The 1sσ level of MgH¹²⁺ at R = 0.25 bohr

An electron in ℝ³ has H = −½Δ − 12/r_A − 1/r_B in atomic units, with A and B fixed 0.25 apart. In ξ = (r_A+r_B)/0.25 and η = (r_B−r_A)/0.25, 1sσ has axial angular momentum m = 0, no node in ξ and no node in η. We enclose the 1sσ eigenvalue E.

Bounds are rounded outwards (lower ones down, upper ones up). Gaps and percentages come from the printed numbers, unless stated otherwise.

At R = 0 the level is the 1s state of charge 13, at −169/2. At large R, 1sσ becomes A's n = 1 parabolic state with n₁ = 0, n₂ = 0, at −72. The multipole series −72 − 1/R estimates −76.000, without proof.

With E = −32p², 2r_Ar_B(H−E) splits into
X = −∂(ξ²−1)∂ + p²(ξ²−1) − 3.25ξ on ξ > 1 and Y = −∂(1−η²)∂ + p²(1−η²) − 2.75η on |η| < 1.
Let α be X's lowest eigenvalue, and β Y's lowest. Both grow with p, and they cancel at the p of 1sσ. So any p and λ with α ≥ λ ≥ −β prove E ≥ −32p², and the reverse inequalities prove the reverse.

For a lower bound take p = 1.56 and λ = −0.19, and put ν = 3.25/2p = 25/24 and x = 3.12(ξ−1). Expand in Laguerre functions, f = e^(−x/2) Σ cₖLₖ(x). X is the diagonal 6.24(k+1/2) − ν(ν−1) − 3.25, plus D†D with D = x d/dx + x/2 − 1/24. D†D is a sum of squares that link neighbouring k. Dropping the squares that reach k ≥ 2 can only lower X + 0.19. It leaves a diagonal tail ≥ 12.4 and this form, exact in the proof and rounded here:
0.01660c₀² + 6.257c₁² + (0.04167c₀ + c₁)².
Gaussian elimination, here and below on the exact form, gives the pivots 0.0183 (c₀), 7.16 (c₁). Each negative one counts an eigenvalue under λ, and with no negative pivot, α ≥ −0.19.

On series Σ (2l+1)uₗPₗ(η) of Legendre polynomials, Y − 0.19 has the form Σ [(2l+1)(l²+l−2.94)uₗ² + 2.75(l+1)(uₗ−uₗ₊₁)² + 2.4336(l+1)(l+2)(uₗ−uₗ₊₂)²/(2l+3)]. Dropping the squares that reach l ≥ 4 leaves a tail ≥ 17.06 and this symmetric 4×4 band matrix:
l | diagonal | to l+1 | to l+2 | pivot
0 | 1.432 | −2.75 | −1.622 | 1.43
1 | 8.350 | −5.5 | −2.920 | 3.07
2 | 30.67 | −8.25 | – | 4.67
3 | 74.59 | – | – | 13.9
With no negative pivot, β ≥ 0.19 and E ≥ −32(1.56)² ≥ −77.9.

For an upper bound keep every square, but set the coefficients with k ≥ 2 or l ≥ 4 to zero, which can only raise α and β. At p = 1.535, λ = −0.23 and ν = 325/307, X + 0.23 gives
−0.01207c₀² + 6.128c₁² + (0.05863c₀ + c₁)² + (−0.9414c₁)²,
which is about −0.0086 at (c₀, c₁) = (1, 0), so α < −0.23. Y − 0.23 gives Σ [(2l+1)(l²+l−2.98)uₗ² + 2.75(l+1)(uₗ−uₗ₊₁)² + 2.356225(l+1)(l+2)(uₗ−uₗ₊₂)²/(2l+3)], which is about −1.1 at (u₀, u₁, u₂, u₃) = (26, 11, 3, 1). So β < 0.23 and E < −75.3.

Keeping N Laguerre and L Legendre terms, and tuning p, gives these bounds on E. The spreads are the distances between the two bounds on α, and on β, at the true p.
N | L | α spread | β spread | lower | upper | gap/(−E) | time
0 | 0 | – | – | −265 | none | – | 5 ms
2 | 2 | 5×10⁻⁵ | 2 | −162 | −69 | 122% | 8 ms
2 | 4 | 5×10⁻⁵ | 0.05 | −77.2 | −75.9 | 1.7% | 6 ms
2 | 6 | 5×10⁻⁵ | 7×10⁻⁵ | −75.9897 | −75.9867 | 0.0039% | 20 ms
3 | 8 | 2×10⁻⁶ | 2×10⁻⁸ | −75.987060 | −75.987011 | 6.4×10⁻⁵% | 8 ms
4 | 8 | 1×10⁻⁷ | 2×10⁻⁸ | −75.9870253 | −75.9870212 | 5.4×10⁻⁶% | 7 ms
The first row, with no squares, solves 2p + 1.625/p − 2.640625/p² = 6. With long cuts but one whole group of squares omitted, the bound is −129 without p²(1−η²) (70% too low), −112 without 2.75(1−η) (47% too low) and −76.049 without D†D (0.082% too low). The estimate −76.000 was 0.017% too low.

Uncertified, the eigenfunctions of X and Y for 1sσ have ⟨ξ⟩ = 1.329, ⟨ξ²⟩ = 1.874, ⟨η⟩ = 0.663 and ⟨η²⟩ = 0.547. So ⟨1/r_A⟩ = 8(1.329 + 0.663)/(1.874 − 0.547) = 12.0, ⟨1/r_B⟩ = 8(1.329 − 0.663)/(1.874 − 0.547) = 4.02. Their unrounded values give ⟨−½Δ⟩ = 72.2 and, by the virial theorem, dE/dR = 15.

Stretching MgH¹²⁺ in 1sσ, cuts that reach a gap of 0.01% before rounding give:
R | p | N | L | E
0.12 | 0.76 | 2 | 5 | [−79.321, −79.317]
0.25 | 1.5 | 2 | 6 | [−75.990, −75.986]
0.4 | 2.4 | 2 | 7 | [−74.507, −74.503]
0.6 | 3.6 | 2 | 8 | [−73.672, −73.667]
1 | 6.0 | 2 | 10 | [−73.003, −72.999]
2 | 12 | 2 | 14 | [−72.502, −72.499]